Anharmonic zero-point energy of HSeI

In dimensionless normal coordinates q ∈ ℝ³, without rotational and Coriolis terms, model HSeI by H = Σωᵢ(pᵢ² + qᵢ²)/2 + V₃ + V₄ + 1.5Σqᵢ⁶, with pᵢ = −i∂ᵢ. In cm⁻¹, ω₁ = 2394 (Se–H stretch), ω₂ = 704 (bend) and ω₃ = 243 (Se–I stretch), and

V₃ = −242q₁³ + 263q₁q₂² − 44q₁q₂q₃ − 20q₂²q₃ − 8.9q₃³,
V₄ = 31q₁⁴ − 119q₁²q₂² − 1.4q₁²q₃² + 14q₂⁴ + 2.7q₂²q₃² + 0.58q₃⁴.

These are the leading terms, rounded, of a fit to B3LYP/def2-TZVPP gradients, and the sextic wall is added by hand. Bound the lowest eigenvalue E. All claims are about this model, not about experiment.

Bounds, including any figure marked "at least", are rounded outwards (lower ones down, upper ones up), and the threshold for t is rounded up. Widths and percentages come from the printed numbers.

The wall is needed. Without it, the potential along q = t(−1, 1, 0) is 1549t² − 21t³ − 74t⁴, negative beyond t = 4.44, so a wave packet moved out there has arbitrarily low energy.

The harmonic ground state has energy 1670.5, plus ¾(31 + 14 + 0.58) + ¼(−119 − 1.4 + 2.7) = 4.76 from V₄ and 8.4375 from the wall. So E ≤ 1683.6975. At second order, V₃'s mean slopes lower this by 231.5²/4788 + 23.35²/486 = 12.31, and its three-quantum states by 10.88 (6.12 from q₁³). The result, 1660.51, is no bound.

For polynomials Wᵢ(q), ‖(∂ᵢ + Wᵢ)ψ‖² ≥ 0 says that pᵢ² ≥ ∂ᵢWᵢ − Wᵢ². So E ≥ L if the potential plus Σωᵢ(∂ᵢWᵢ − Wᵢ²)/2 − L is a sum of squares. A semidefinite program finds W and a Gram matrix of size 20, which are then made exact and checked. The slack is the distance from L to the best upper bound, 1661.24, relative to the 22.5 by which the harmonic state lies above that.

terms in Wᵢ | coefficients | L | slack | time
linear | 12 | 1108.9 | 2450% | 100 ms
linear, and qᵢ², qᵢ³ | 18 | 1415.9 | 1090% | 100 ms
any quadratic (without qᵢ³) | 30 | 1386.3 | 1220% | 100 ms
cubic in qᵢ and one other mode | 48 | 1646.0 | 68% | 100 ms
any cubic | 60 | 1656.4 | 22% | 200 ms

Ritz's method gives E ≤ 1671.47 with up to 2 quanta (10 states), 1661.40 with up to 4 quanta (35 states), 1661.28 with up to 6 quanta (84 states) and 1661.24 with up to 14 quanta (680 states).

The last certificate's largest terms are

W₁ ≈ 0.996q₁ − 0.099q₁² − 0.076 + 0.062q₂² − 0.03q₁q₂²
W₂ ≈ 0.991q₂ + 0.162q₁q₂ − 0.064q₁²q₂ − 0.023q₂q₃ + 0.019q₂³
W₃ ≈ 1.015q₃ − 0.07 − 0.033q₃² − 0.027q₂ + 0.019q₃³

To first order, −242q₁³ calls for 3·(−242)/7182 = −0.10 as the coefficient of q₁² in W₁; the optimum has −0.099. The dual program is a relaxation: it minimizes the energy over moments of q that obey just these inequalities. The next table gives the fall in L when one Wᵢ alone is kept linear, and uncertified moments for linear W / cubic W / the best Ritz state.

mode | loss | ⟨q⟩ | ⟨q²⟩ | ⟨q⁴⟩
1 (2394) | 260 | −0.109 / 0.096 / 0.093 | 0.710 / 0.529 / 0.523 | 6.37 / 0.80 / 0.84
2 (704) | 8.1 | −0.008 / 4×10⁻⁵ / −5×10⁻⁵ | 1.226 / 0.507 / 0.502 | 19.58 / 0.80 / 0.75
3 (243) | 3.5 | 0.110 / 0.087 / 0.081 | 0.647 / 0.490 / 0.481 | 1.02 / 0.72 / 0.68

Of the first row's slack, the second row (one-mode terms) removes 56%, and the fourth (those and pairs of modes) 97%. For this model of HSeI, 1656.4 ≤ E ≤ 1661.24, a width of 0.29% of E. The harmonic value 1670.5 is too high by at least 9.2, and the second-order one is not excluded. With the wall raised from 1.5, the same methods give [1667.0, 1676.8] (width 9.8) at 4.5 and [1697, 1719] (width 22) at 15.

Gaps and ratios use the printed bounds unless stated. Intermediate decimals and uncertified values are each rounded from full precision, but the second-order result uses the printed terms. The final lower bound is the row 'any cubic', and needs its whole certificate, not just the terms printed.